Critical couplings of the tail 1/r⁶ + 1/r⁹ outside a hard core in two dimensions, from Birman–Schwinger traces

In the continuum in two dimensions, H = −∇² − g v(r) (ħ = 1, mass ½), with v(r) = 1/r⁶ + 1/r⁹ outside a hard core at r = 1, where the wavefunction vanishes. Bound states with |m| = 1 appear at couplings g₁ < g₂ < …. Bound the first two from the sums Tₙ = Σⱼ gⱼ⁻ⁿ, then repeat for |m| = 2 and for |m| = 3.

Bounds are rounded outwards (lower ones down, upper ones up). Percentages come from the printed numbers.

At zero energy the decaying radial function is f/r, with f″ − f′/r = −g v f and f(∞) = 1. It fits the core when the Jost function D(g) = f(1) vanishes. In f = Σ(−g)ⁿfₙ, with f₀ = 1, the step from v fₙ to fₙ₊₁ turns r^(−p) into r^(2−p)/((p − 2)p). With D = Σ(−g)ⁿdₙ:

v f₀ = 1/r⁶ + 1/r⁹
f₁ = 1/(24r⁴) + 1/(63r⁷)
d₁ = 1/24 + 1/63 = 29/504 ≈ 0.05753968
v f₁ = 1/(24r¹⁰) + 29/(504r¹³) + 1/(63r¹⁶)
f₂ = 1/(1920r⁸) + 29/(72072r¹¹) + 1/(14112r¹⁴)
d₂ = 1/1920 + 29/72072 + 1/14112 = 40121/40360320 ≈ 0.0009940704
d₃ ≈ 8.181884×10⁻⁶, d₄ ≈ 3.929428×10⁻⁸, d₅ ≈ 1.235446×10⁻¹⁰, d₆ ≈ 2.739303×10⁻¹³

Decimals are shown rounded, and later steps use unrounded values. D is the determinant Π(1 − g/gⱼ) of a positive kernel, so T₁ = d₁, T₂ = d₁T₁ − 2d₂, and so on by Newton's identities:

T₂ = 841/254016 − 40121/20180160 = 17159/12972960 ≈ 0.001322674
T₃ = 497611/6538371840 − 1163509/20341601280 + 325375769/13255943500800 ≈ 0.00004345341
T₄ ≈ 2.500295×10⁻⁶ − 1.314831×10⁻⁶ + 4.707830×10⁻⁷ − 1.571771×10⁻⁷ ≈ 1.499070×10⁻⁶
T₅ ≈ 5.223897×10⁻⁸, T₆ ≈ 1.824655×10⁻⁹

Positivity means Tₙ^(−1/n) < g₁ < Tₙ₋₁/Tₙ. By Bonferroni's inequalities, the first zero of D cut off at order n is a lower bound for odd n and an upper one for even n. A validated node count gives 28.608017 < g₁ < 28.608018, and brackets give each printed bound's relative error, from the middle of that interval.

n | Tₙ^(−1/n) | Tₙ₋₁/Tₙ | zero at order n
1 | 17.3 (40%) | none | 17.3 (40%)
2 | 27.4 (4.2%) | 43.6 (52%) | none
3 | 28.44 (0.59%) | 30.5 (6.6%) | 27.4 (4.2%)
4 | 28.578 (0.10%) | 28.99 (1.3%) | 28.74 (0.46%)
5 | 28.6023 (0.020%) | 28.697 (0.31%) | 28.5998 (0.029%)
6 | 28.6068 (0.0043%) | 28.630 (0.077%) | 28.60841 (0.0014%)

Four traces also define a 2×2 Ritz problem, (T₁ − gT₂)(T₃ − gT₄) = (T₂ − gT₃)², or g² − 304.2988g + 7938.352 = 0. Its roots G₁ ≈ 28.816 and G₂ ≈ 275.48 give g₁ ≤ 28.82, 1.8 times closer than T₃/T₄, and g₂ ≤ 276. Taking G₂⁻⁴ ≈ 1.74×10⁻¹⁰ out of T₄ raises that trace's bound from 28.57883 to g₁ ≥ 28.57966, which removes 2.8% of its error. Taking G₁⁻² ≈ 0.0012043 out of T₂ gives g₂ ≥ 91, which is 20% below the node count's g₂ ≈ 114.34.

For |m| = 2, the divisor is (p − 2)(p + 2):
v f₀ = 1/r⁶ + 1/r⁹
f₁ = 1/(32r⁴) + 1/(77r⁷)
d₁ = 1/32 + 1/77 = 109/2464 ≈ 0.04423701
v f₁ = 1/(32r¹⁰) + 109/(2464r¹³) + 1/(77r¹⁶)
f₂ = 1/(3072r⁸) + 109/(406560r¹¹) + 1/(19404r¹⁴)
d₂ = 1/3072 + 109/406560 + 1/19404 = 176263/273208320 ≈ 0.0006451597
d₃ ≈ 4.683644×10⁻⁶, d₄ ≈ 2.035506×10⁻⁸
T₂ = 11881/6071296 − 176263/136604160 = 26017/39029760 ≈ 0.0006665939
T₃ ≈ 0.000029488123 − 0.000028539938 + 0.000014050933 ≈ 0.00001499912
T₄ ≈ 6.6351616×10⁻⁷ − 4.3005953×10⁻⁷ + 2.0719043×10⁻⁷ − 8.142023×10⁻⁸ ≈ 3.592268×10⁻⁷
Then g² − 406.8241g + 15130.85 = 0, so 40.848 ≤ g₁ ≤ 41.41 and, from T₂, 109 ≤ g₂ ≤ 366.

For |m| = 3, the divisor is (p − 2)(p + 4):
v f₀ = 1/r⁶ + 1/r⁹
f₁ = 1/(40r⁴) + 1/(91r⁷)
d₁ = 1/40 + 1/91 = 131/3640 ≈ 0.03598901
v f₁ = 1/(40r¹⁰) + 131/(3640r¹³) + 1/(91r¹⁶)
f₂ = 1/(4480r⁸) + 131/(680680r¹¹) + 1/(25480r¹⁴)
d₂ = 1/4480 + 131/680680 + 1/25480 = 34681/76236160 ≈ 0.0004549154
d₃ ≈ 2.958546×10⁻⁶, d₄ ≈ 1.175639×10⁻⁸
T₂ = 17161/13249600 − 34681/38118080 = 68203/176976800 ≈ 0.0003853782
T₃ = 8934593/644195552000 − 4543211/277499622400 + 5115433/576345369600 ≈ 6.373065×10⁻⁶
T₄ ≈ 2.2936029×10⁻⁷ − 1.7531446×10⁻⁷ + 1.0647515×10⁻⁷ − 4.702557×10⁻⁸ ≈ 1.134954×10⁻⁷
Then g² − 521.5186g + 25889.10 = 0, so 54.48 ≤ g₁ ≤ 55.57 and, from T₂, 127 ≤ g₂ ≤ 466.

In these two cases node counts give g₁ ≈ 40.924 and 54.644, and g₂ ≈ 140.58 and 168.09, so g₂/g₁ goes from 4.00 to 3.44 and 3.08. Bargmann's 1/T₁ now falls short of g₁ by 45% and 49%, and T₂^(−1/2) by 5.4% and 6.8%. Since 55.57 < 91, the first |m| = 3 level binds before the second |m| = 1 level.